54 spin-polarized electrons in a three-dimensional parabolic dot

N = 54 spin-polarized electrons have H = Σ½(pᵢ² + rᵢ²) + ΣV(rᵢⱼ) on ℝ³, in oscillator units, with V = 4/r for each of 1431 pair distances r. This is Hooke's atom with ω = 1/16 in atomic units. E is the ground-state energy.

Bounds are rounded outwards (lower ones down, upper ones up), and the constants in the Onsager bound in the safe direction. Gaps come from the printed numbers.

Filling shells gives 1 × 1.5 + 3 × 2.5 + 6 × 3.5 + 10 × 4.5 + 15 × 5.5 + 19 × 6.5 = 281 for V = 0, of which 279.5 is internal. Keeping fractions x of the internal kinetic energy and y of the trap leaves 279.5√(xy).

Tangent: convexity in r² gives 1/r ≥ 3/(2 × 6.15) − r²/(2 × 6.15³). Over 1431 pairs that uses 54 × 4/6.15³ = 0.92860 of the trap, so E ≥ 1.5 + 279.5√0.07140 + 8586/6.15, at least 1472.28.

Pairs: give them 0.4 of the kinetic energy and 0.95 of the trap, as 0.8p²/54 + 0.95r²/108 + 4/r each. Its levels are certified to be at least 1.0037 in odd states. So E ≥ 1.5 + 279.5√(0.6 × 0.05) + 1431 × 1.0037 ≥ 1486.20. Giving them everything, as Hall and Post do, yields 1481.58.

Onsager: centre a countercharge 54 on the centre of mass, ρ = 0, filling a ball of radius 6.15. Its potential is at least 81(1 − ρ²/113.4675)/6.15, and its self-energy is 1749.6/6.15. Spreading each electron in a ball of radius 6.15/∛54 costs at most 0.9∛54/6.15. As field energy is positive, ΣV + 0.928600 × ½Σρᵢ² ≥ 4 × (426.7317 − 29.8694) up to rounding, so E ≥ 1.5 + 279.5√0.071400 + 1587.4492, at least 1663.63.

From above, average the C(21, 19) determinants of least quanta at internal frequency Ω. By relative quanta q, with 1/r in units of √(Ω/2π):
q | pairs | ⟨1/r⟩ | product
1 | 87081/256 | 4/3 | 453.547
3 | 30615/64 | 1 | 478.359
5 | 48363/128 | 5/6 | 314.863
7 | 12039/64 | 35/48 | 137.163
9 | 11913/256 | 21/32 | 30.539
The sum is 1414.471, so the energy is 1.5 + 139.75(Ω + 1/Ω) + 2257.169√Ω, and Ω = 0.24 gives E ≤ 1723.12.

Relative to the shift 1723.12 − 281, the gaps are 17% for the tangent, 16% for pairs and 4.1% for Onsager, so 1663.63 ≤ E ≤ 1723.12.

For other N:
N | free | tangent point | tangent bound | radius | Onsager | Ω | upper
27 | 113.5 | 4.95 | 464.02 | 4.95 | 509.84 | 0.3 | 536.27
53 | 274.5 | 6.15 | 1427.14 | 6.1 | 1611.91 | 0.24 | 1670.05
55 | 287.5 | 6.2 | 1517.90 | 6.15 | 1716.38 | 0.24 | 1776.89
108 | 708 | 7.7 | 4667.61 | 7.65 | 5380.70 | 0.19 | 5518.70